Ground-state positivity for the transverse-field Ising model on a tree of five sites

Each site has a spin ½ with Pauli matrices X, Y, Z, and a string is a product of these. Without a trial state, bound ⟨O⟩ from below in every ground state, for
  (a) H = −Z₁Z₂ − Z₂Z₃ − 2Z₂Z₄ − 2Z₄Z₅ − 2X₁ − 2X₂ − X₃ − X₄ − X₅
    O = X₅
  (b) H = 4Z₁Z₂ + 4Z₂Z₃ + 2Z₂Z₄ + 2Z₄Z₅ − X₁ − 3X₂ − 3X₃ − X₄ − 5X₅
    O = X₂
  (c) H = Z₁Z₂ + Z₂Z₃ + Z₂Z₄ + Z₄Z₅ − 4X₁ − 4X₂ − 4X₃ − 4X₄ − 4X₅
    O = X₄
  (d) H = −Z₁Z₂ − Z₂Z₃ − 4Z₂Z₄ − 2Z₄Z₅ − 3X₁ − 5X₂ − 3X₃ − 5X₄ − 3X₅
    O = Z₂Z₄

Lower bounds are rounded down. Percentages come from the rounded numbers as printed.

(a) No operator A can lower a ground state's energy E₀, so ⟨A†[H, A]⟩ = ⟨A†(H − E₀)A⟩ ≥ 0. Write Re for the Hermitian part. A commutator with H has mean 0 in any eigenstate. Take
  A₁ = 3Y₅ + 9iZ₅ + iZ₄X₅
    [H, A₁] = 12iZ₄X₅ − 14Y₅ − 2Y₄X₅ − 6iZ₅
    Re(A₁†[H, A₁]) = −84 + 22Z₄Z₅ + 2X₄ + 144X₅ − 18Y₄Y₅
  i[H, Z₄Y₅]/2 = −2X₅ − Y₄Y₅ + Z₄Z₅, whose mean is 0
Let W = Re(A₁†[H, A₁]) − 18(i[H, Z₄Y₅]/2), and compare it with O term by term:
operator | coefficient in W | in 180·O
X₅ | 144 − 18·(−2) = 180 | 180
Z₄Z₅ | 22 − 18 = 4 | 0
X₄ | 2 | 0
Y₄Y₅ | −18 − 18·(−1) = 0 | 0
1 | −84 | 0
So 180·O = W + 84 − 4Z₄Z₅ − 2X₄. As ⟨W⟩ ≥ 0 and no string's mean exceeds 1 in size, ⟨O⟩ ≥ (84 − 4 − 2)/180 = 13/30 ≥ 0.4333.

Numerically (uncertified) the mean is 0.625, of which the bound proves 69%.

(b) Squares have nonnegative means in any state. Take
  A₁ = 7Z₂ − 2iY₂
    [H, A₁] = −16Z₁X₂ − 16X₂Z₃ − 8X₂Z₄ + 42iY₂ − 12Z₂
    Re(A₁†[H, A₁]) = −168 − 32Z₁Z₂ − 32Z₂Z₃ − 16Z₂Z₄ + 318X₂
  A₂ = 4X₂ + Z₁Z₂ − iZ₁Y₂ − 2iY₂Z₃ − iY₂Z₄
    A₂†A₂ = 23 + 8Z₁Z₂ + 16Z₂Z₃ + 8Z₂Z₄ − 2X₂ − 4Z₁X₂Z₃ − 2Z₁X₂Z₄ + 4Z₁Z₃ + 2Z₁Z₄ + 4Z₃Z₄
  i[H, Z₁Y₂]/2 = 4X₂ + 4Z₁X₂Z₃ + 2Z₁X₂Z₄ − Y₁Y₂ + 3Z₁Z₂, whose mean is 0
Let W = Re(A₁†[H, A₁]) + A₂†A₂ + (i[H, Z₁Y₂]/2):
operator | in W | in 320·O
X₂ | 318 − 2 + 4 = 320 | 320
Z₁Z₂ | −32 + 8 + 3 = −21 | 0
Z₂Z₃ | −32 + 16 = −16 | 0
Z₂Z₄ | −16 + 8 = −8 | 0
Z₁X₂Z₃ | −4 + 4 = 0 | 0
Z₁X₂Z₄ | −2 + 2 = 0 | 0
Z₁Z₃ | 4 | 0
Z₁Z₄ | 2 | 0
Z₃Z₄ | 4 | 0
Y₁Y₂ | −1 | 0
1 | −168 + 23 = −145 | 0
So 320·O = W + 145 + 21Z₁Z₂ + 16Z₂Z₃ + 8Z₂Z₄ − 4Z₁Z₃ − 2Z₁Z₄ − 4Z₃Z₄ + Y₁Y₂. Thus ⟨O⟩ ≥ (145 − 21 − 16 − 8 − 4 − 2 − 4 − 1)/320 = 89/320 ≥ 0.2781.

Numerically the mean is 0.418, of which the bound proves 67%.

(c) Take
  A₁ = 7Z₄ − 6iY₄
    [H, A₁] = −12Z₂X₄ − 12X₄Z₅ + 56iY₄ − 48Z₄
    Re(A₁†[H, A₁]) = −672 − 72Z₂Z₄ − 72Z₄Z₅ + 680X₄
  A₂ = 9 − 9X₄ + Z₂Z₄ + iZ₂Y₄ + 2iY₄Z₅
    A₂†A₂ = 168 − 160X₄ + 36Z₂Z₄ + 36Z₄Z₅ + 4Z₂X₄Z₅ + 4Z₂Z₅
Let W = Re(A₁†[H, A₁]) + 2A₂†A₂:
operator | in W | in 360·O
X₄ | 680 + 2·(−160) = 360 | 360
Z₂Z₄ | −72 + 2·36 = 0 | 0
Z₄Z₅ | −72 + 2·36 = 0 | 0
Z₂X₄Z₅ | 2·4 = 8 | 0
Z₂Z₅ | 2·4 = 8 | 0
1 | −672 + 2·168 = −336 | 0
So 360·O = W + 336 − 8Z₂X₄Z₅ − 8Z₂Z₅. Thus ⟨O⟩ ≥ (336 − 8 − 8)/360 = 8/9 ≥ 0.8888.

Numerically the mean is 0.984, of which the bound proves 90%.

(d) Take
  A₁ = 3Y₂ − iX₂Z₄ + 3iZ₂
    [H, A₁] = 6iZ₁X₂ − 2Z₁Y₂Z₄ + 6iX₂Z₃ − 2Y₂Z₃Z₄ + 24iX₂Z₄ − 38Y₂ − 30iZ₂ + 10X₂Y₄
    Re(A₁†[H, A₁]) = −228 + 20Z₁Z₂ − 12Z₁Z₄ + 20Z₂Z₃ − 12Z₃Z₄ + 110Z₂Z₄ + 204X₂ + 10X₄ + 6Z₁X₂Z₄ + 6X₂Z₃Z₄ + 30Y₂Y₄
  A₂ = 8 − 5X₄ + 2Z₁Z₄ + 2Z₃Z₄
    A₂² = 97 − 80X₄ + 32Z₁Z₄ + 32Z₃Z₄ + 8Z₁Z₃
  A₃ = 9 − 10X₂ − 4iY₂Z₄ − iZ₁Y₂ − iY₂Z₃
    A₃†A₃ = 199 − 80Z₂Z₄ − 20Z₁Z₂ − 20Z₂Z₃ − 180X₂ + 8Z₁Z₄ + 8Z₃Z₄ + 2Z₁Z₃
  i[H, Y₂Z₄]/2 = −Z₁X₂Z₄ − X₂Z₃Z₄ − 4X₂ + 5Z₂Z₄ − 5Y₂Y₄, whose mean is 0
Let W = 8Re(A₁†[H, A₁]) + A₂² + 8A₃†A₃ + 48(i[H, Y₂Z₄]/2):
operator | in W | in 480·O
Z₂Z₄ | 8·110 + 8·(−80) + 48·5 = 480 | 480
Z₁Z₂ | 8·20 + 8·(−20) = 0 | 0
Z₁Z₄ | 8·(−12) + 32 + 8·8 = 0 | 0
Z₂Z₃ | 8·20 + 8·(−20) = 0 | 0
Z₃Z₄ | 8·(−12) + 32 + 8·8 = 0 | 0
X₂ | 8·204 + 8·(−180) + 48·(−4) = 0 | 0
X₄ | 8·10 − 80 = 0 | 0
Z₁X₂Z₄ | 8·6 + 48·(−1) = 0 | 0
X₂Z₃Z₄ | 8·6 + 48·(−1) = 0 | 0
Y₂Y₄ | 8·30 + 48·(−5) = 0 | 0
Z₁Z₃ | 8 + 8·2 = 24 | 0
1 | 8·(−228) + 97 + 8·199 = −135 | 0
So 480·O = W + 135 − 24Z₁Z₃. Thus ⟨O⟩ ≥ (135 − 24)/480 = 37/160 ≥ 0.2312.

Numerically the mean is 0.389, of which the bound proves 59%.